Three charged spinless bosons on a sphere

Three charged spinless bosons move on a continuous sphere of radius R = 5 bohr. In units of R and ħ²/mR², and with angular momenta l, H = Σ½lᵢ² + ΣV over three pairs, with V = 5/r along the chord r. E is the lowest level of symmetry Sᵉ.

Bounds are rounded outwards (lower ones down, upper ones up); a tiny safety margin can shift even round values. Gaps come from the printed numbers.

Shells l = 0, 1, 2, 3, … have energies 0, 1, 3, 6, … This symmetry first occurs in the configuration s³, and has 1, 1, 1, 1, 1, 1, 1, … multiplets at kinetic energies 0, 2, 5, 6, 9, 10, 12, … So r ≤ 2 gives E ≥ 0 + 3 × 2.5 = 7.5.

In Legendre polynomials 1/r = ΣPₖ and r = 4/3 − (4/5)P₁ − (4/21)P₂ − … By exchange symmetry and angular momentum J, that state and the first of some other symmetries have these numbers of pairs.
pair | J | ⟨1/r⟩ = ⟨P₀⟩ + ⟨P₁⟩ + … | ⟨r⟩ | Sᵉ | P° | Dᵉ | F°
s², symmetric | 0 | 1 | 4/3 | 3 | 1 | 0 | 0
sp, symmetric | 1 | 1 + 1/3 = 4/3 | 16/15 | 0 | 2 | 2 | 0
p², symmetric | 2 | 1 + 0 + 1/25 = 26/25 | 232/175 | 0 | 0 | 1 | 3
For Sᵉ, first order is 0 + 5 × (3.0000), so E ≤ 15.001. Bazley's V ≥ Π(ΠV⁻¹Π)⁻¹Π, with Π projecting on this configuration, puts 1/⟨r⟩ for ⟨1/r⟩, giving 0 + 5 × (2.2500) ≈ 11.250, but the untouched levels start at 2, so only that much is proved.

Projecting V + c on all products under a kinetic cut leaves the others above cut − 3c. For example 1/(V + 11.2) ≈ 0.0646 − 0.0138P₁ − 0.00901P₂ − 0.00639P₃ − … Against Rayleigh–Ritz there, relative to the Coulomb shift 11.1:
cut | multiplets | c | lower | upper | gap | time
5 | 2 | 0 | 5.000 | 12.467 | 67% | 7 ms
12 | 6 | 0.2 | 11.103 | 11.126 | 0.21% | 20 ms
24 | 13 | 4.2 | 11.107 | 11.120 | 0.12% | 80 ms
45 | 27 | 11.2 | 11.1100 | 11.1162 | 0.056% | 0.70 s
At the last cut c = 0 would give 11.1083. Altogether 11.1100 ≤ E ≤ 11.1162. In the trial state's main configurations, the projected (and trial) state has weight 0.641 (0.637) in s³, 0.259 (0.260) in sp², 0.085 (0.087) in p²d, 0.014 (0.014) in sd² and 0.001 (0.001) in d³, and its pairs average P₁ ≈ −0.302 (−0.302), P₂ ≈ −0.050 (−0.051) and P₃ ≈ 0.023 (0.023).

The same method encloses those other symmetries' lowest levels.
symmetry | first in | first order | lowest level | against E
P° | s²p | 1 + 5 × (1.0000 + 2.6667) ≈ 19.334 | [13.629, 13.646] | 2.5128 to 2.5360 above
Dᵉ | sp² | 2 + 5 × (2.6667 + 1.0400) ≈ 20.534 | [13.6256, 13.6326] | 2.5094 to 2.5226 above
F° | p³ | 3 + 5 × (3.1200) ≈ 18.600 | [13.9923, 13.9985] | 2.8761 to 2.8885 above